The best order of 8 unequal ions in a linear harmonic trap

8 classical particles move on the x axis: 4 of kind A (charge q = 2, trap energy 0.5x²), 3 of kind B (charge q = 6, trap energy 0.5x²) and 1 of kind C (charge q = 9, trap energy 0.5x²). A pair at distance r adds qq′/r. Find the order in the ground state, and enclose its energy E₀.

Bounds, including the cost of other orders, are rounded outwards (lower ones down, upper ones up), and the closest rival's energy down and its slack up. Percentages come from the printed bounds.

Clusters first. Write each trap energy as kx²/2. The k total 8, so Lagrange's identity bounds the trap energy below by Σ_pairs kk′r²/16, and each pair can be minimized alone.
pair | number | energy | best r | minimum
AA | 6 | (1/16)r² + 4/r | 3.175 | 1.8899
AB | 12 | (1/16)r² + 12/r | 4.579 | 3.9311
AC | 4 | (1/16)r² + 18/r | 5.241 | 5.1512
BB | 3 | (1/16)r² + 36/r | 6.604 | 8.1770
BC | 3 | (1/16)r² + 54/r | 7.56 | 10.7150
So E₀ ≥ 135.79. The sum of a triple's three such pair energies has the minimum (certified as below) AAA 6.326 (×4), AAB 10.417 (×18), AAC 12.860 (×6), BAB 16.467 (×12), BAC 20.131 (×12), BBB 27.370 (×1), BBC 32.462 (×3). Each pair lies in 6 triples, and dividing the total by 6 gives E₀ ≥ 142.31. The 70 clusters of 4, divided by 15, give 149.26. The 56 clusters of 5, divided by 20, give 156.07.

In a fixed order each pair energy is convex in x′ − x, so it lies above its tangent at trial positions, a constant force qq′/r². The particles then decouple. With G the net force on one from the others, minimizing kx²/2 − Gx gives E ≥ E_trial − Σ (kx − G)²/(2k) for that whole order. Take BBAAAABC at −6.3, −3.4, −1.6, −0.6, 0.4, 1.5, 3.3, 6.8. For each later particle, a row gives the distance, the pair energy and the force on that particle.
B₁ | 2.9, 12.414, 4.281 | 4.7, 2.553, 0.543 | 5.7, 2.105, 0.369 | 6.7, 1.791, 0.267 | 7.8, 1.538, 0.197 | 9.6, 3.75, 0.391 | 13.1, 4.122, 0.315
B₂ | 1.8, 6.667, 3.704 | 2.8, 4.286, 1.531 | 3.8, 3.158, 0.831 | 4.9, 2.449, 0.5 | 6.7, 5.373, 0.802 | 10.2, 5.294, 0.519
A₃ | 1, 4, 4 | 2, 2, 1 | 3.1, 1.29, 0.416 | 4.9, 2.449, 0.5 | 8.4, 2.143, 0.255
A₄ | 1, 4, 4 | 2.1, 1.905, 0.907 | 3.9, 3.077, 0.789 | 7.4, 2.432, 0.329
A₅ | 1.1, 3.636, 3.306 | 2.9, 4.138, 1.427 | 6.4, 2.813, 0.439
A₆ | 1.8, 6.667, 3.704 | 5.3, 3.396, 0.641
B₇ | 3.5, 15.429, 4.408
particle | G | kx | slack
B₁ | −6.363 | −6.3 | 0.00198
B₂ | −3.606 | −3.4 | 0.0212
A₃ | −1.924 | −1.6 | 0.0525
A₄ | −0.125 | −0.6 | 0.113
A₅ | 0.926 | 0.4 | 0.138
A₆ | 0.981 | 1.5 | 0.135
B₇ | 3.205 | 3.3 | 0.00451
C₈ | 6.906 | 6.8 | 0.00562
The rows' pair energies sum to 28.273 + 27.227 + 11.882 + 11.414 + 10.587 + 10.063 + 15.429, and the trap adds 56.855. The minimum for BBAAAABC is therefore in [171.25, 171.73].

trial for BBAAAABC | lower | upper | gap/E₀
equal spacing 1.9 from −6.65, matched to the equilibrium | −60 | 195 | 149%
equilibrium rounded to 0.1 | 171.25 | 171.73 | 0.28%
equilibrium rounded to 0.01 | 171.6930 | 171.6999 | 0.0040%
equilibrium rounded to 0.001 | 171.699482 | 171.699531 | 2.9×10⁻⁵%
Measured from the final upper bound, the cluster bounds leave 21%, 17%, 13% and 9.1%.

The closest rival, BBAAABAC, taken at −6.4, −3.5, −1.7, −0.7, 0.3, 1.9, 3.6, 6.5, has the unbalanced forces −0.028, −0.297, −0.389, 0.261, 0.275, 0.541, −0.504, 0.14, so it can't go below its energy less its slack, 175.152 − 0.476 = 174.676. Certifying all 140 orders (up to reflection) at their equilibria, in interval arithmetic, took 0.3 s. The table has the lowest 14 and the highest two.
rank | order | spacings | E, at least
1 | BBAAAABC | 2.90, 1.82, 1.04, 1.00, 1.04, 1.81, 3.53 | 171.699528
2 | BBAAABAC | 2.89, 1.82, 1.05, 1.02, 1.60, 1.63, 2.96 | 175.11
3 | BABAAABC | 2.36, 1.60, 1.61, 1.02, 1.05, 1.82, 3.52 | 175.45
4 | BBBAAAAC | 2.84, 2.42, 1.58, 1.01, 1.02, 1.13, 2.94 | 176.28
5 | BBAABAAC | 2.88, 1.82, 1.06, 1.53, 1.51, 1.14, 2.94 | 176.84
6 | BBAAAACB | 2.90, 1.82, 1.04, 1.00, 1.05, 2.17, 3.22 | 177.08
7 | BBABAAAC | 2.86, 1.85, 1.56, 1.50, 1.03, 1.13, 2.94 | 177.20
8 | BAABAABC | 2.34, 1.12, 1.49, 1.54, 1.06, 1.82, 3.51 | 177.50
9 | BAAAABBC | 2.35, 1.11, 1.01, 1.00, 1.56, 2.43, 3.47 | 177.58
10 | BAAABABC | 2.34, 1.11, 1.02, 1.49, 1.57, 1.85, 3.49 | 178.17
11 | BABAABAC | 2.35, 1.59, 1.62, 1.04, 1.61, 1.62, 2.96 | 179.04
12 | BABAAACB | 2.36, 1.59, 1.61, 1.02, 1.06, 2.18, 3.21 | 180.94
13 | BABABAAC | 2.34, 1.57, 1.64, 1.56, 1.50, 1.14, 2.94 | 181.00
14 | BAABABAC | 2.34, 1.11, 1.48, 1.57, 1.64, 1.61, 2.96 | 181.32
139 | AABBBCAA | 1.15, 1.40, 2.12, 2.15, 2.53, 1.63, 1.15 | 221.22
140 | AABBCBAA | 1.15, 1.39, 2.13, 2.47, 2.43, 1.39, 1.14 | 223.66
The first equilibrium's energy is at most 171.699529. So 171.699528 ≤ E₀ ≤ 171.699529, and the ground state is BBAAAABC. Any inequivalent order costs at least 3.4 more, about 2.0% of E₀.